Exact dimer ground states of a spin-(½, ½, 1, 1) chain with two dimers per cell

Each cell n ∈ ℤ has spins aₙ, bₙ, cₙ and dₙ of lengths ½, ½, 1 and 1 (ħ = 1), in that order. With Tₙ = aₙ + bₙ and Uₙ = cₙ + dₙ,

H = D + λV, D = Σₙ [0.5 Tₙ² + 0.5 Uₙ²], V = Σₙ [dₙ·Tₙ₊₁ + cₙ₊₁·Uₙ].

Singlets on these dimers have energy 0. Bracket the range −λ₋ ≤ λ ≤ λ₊ in which no state is lower.

Bounds are rounded outwards (lower ones down, upper ones up). Percentages come from the printed bounds.

If C is a spin, or a sum of spins, outside a dimer of total spin T, and has length at most ℓ, then −r T²/2 ≤ C·T ≤ ℓ T²/2, with r = 1 for ℓ = ½ and ℓ + 1 otherwise, the triplet being the worst case. H ≥ 0 as long as each dimer's term in D pays for its terms in λV.

For λ > 0, the terms of V, grouped by dimer, obey dₙ₋₁·Tₙ ≥ −2 Tₙ²/2 and cₙ₊₁·Uₙ ≥ −2 Uₙ²/2, so λ₊ ≥ 1/2. H is also the sum of the translates of

0.5 T₂² + 0.375 U₁² + 0.125 U₂² + λ[d₁·T₂ + c₂·U₁],

which on c₁…d₂ first turns negative at |λ| = 0.6716 for total spin 0, 0.5501 for 1, 0.7515 for 2 and 1.1996 for 3 (and no sooner for any other), so λ₊ ≥ 0.55.

Any state with ⟨λV⟩ < 0 wins once |λ| > ⟨D⟩/|⟨V⟩|. Trial states that gained little or nothing are left out. As a product state that repeats every cell, couple a₁ with b₁ to a singlet, so that ⟨a₁·b₁⟩ = −3/4; couple d₁ with c₂ to a singlet, so that ⟨d₁·c₂⟩ = −2. Per cell this has ⟨D⟩ = 2 and ⟨V⟩ = −2, so λ₊ ≤ 1. The best state of a finite run, with singlets elsewhere, gives λ₊ ≤ 0.8239 on c₁…d₂ (total spin 1) and 0.8122 on c₁…b₃ (0). Matrix-product states of bond dimension χ give λ₊ ≤ 2.0619/2.7041 ≤ 0.7626 (χ = 8) and 0.7171/1.0164 ≤ 0.7056 (χ = 16). Sharing each term among its copies in a cluster, equally or optimally, gives these lower bounds on λ₊:

best cluster tried of each length | equal shares | optimized | short of 0.7056 by | time
c₁…c₂ | 0.4999 | 0.4999 | 29% | 0.04 s
c₁…d₂ | 0.4999 | 0.550 | 22% | 0.07 s
b₁…d₂ | 0.4999 | 0.550 | 22% | 0.09 s
b₁…a₃ | 0.4999 | 0.550 | 22% | 0.2 s
c₁…c₃ | 0.4999 | 0.649 | 8.0% | 2 s
b₁…c₃ | 0.4999 | 0.649 | 8.0% | 9 s

So 0.649 ≤ λ₊ ≤ 0.7056. The lower bound comes from the row c₁…c₃, and the upper from the state with χ = 16, by separate certificates that are not printed.

For λ < 0, the terms of −V, grouped by dimer, obey −dₙ₋₁·Tₙ ≥ −Tₙ²/2 and −cₙ₊₁·Uₙ ≥ −Uₙ²/2, so λ₋ ≥ 1.

As a product state that repeats every cell, point a₁, b₁, c₁, d₁ up. Per cell this has ⟨D⟩ = 4 and ⟨V⟩ = 3, so λ₋ ≤ 4/3. Finite runs give λ₋ ≤ 1.1798 on c₁…d₂ (total spin 1). Matrix-product states give λ₋ ≤ 2.3644/2.0578 ≤ 1.149 (χ = 4), 1.8379/1.6615 ≤ 1.1062 (χ = 8), 1.6977/1.5462 ≤ 1.098 (χ = 16) and 1.6792/1.5384 ≤ 1.0916 (χ = 32). Clusters give these lower bounds on λ₋:

best cluster tried of each length | equal shares | optimized | short of 1.0916 by | time
c₁…c₂ | 0.9999 | 0.9999 | 8.4% | 0.03 s
b₁…c₂ | 0.9999 | 0.9999 | 8.4% | 0.03 s
b₁…d₂ | 0.6929 | 0.9999 | 8.4% | 0.07 s
d₁…c₃ | 0.9999 | 0.9999 | 8.4% | 0.2 s
c₁…c₃ | 0.9999 | 1.022 | 6.4% | 1 s
b₁…c₃ | 0.9999 | 1.022 | 6.4% | 8 s

So 1.022 ≤ λ₋ ≤ 1.0916. The lower bound comes from the row c₁…c₃, and the upper from the state with χ = 32, by separate certificates that are not printed.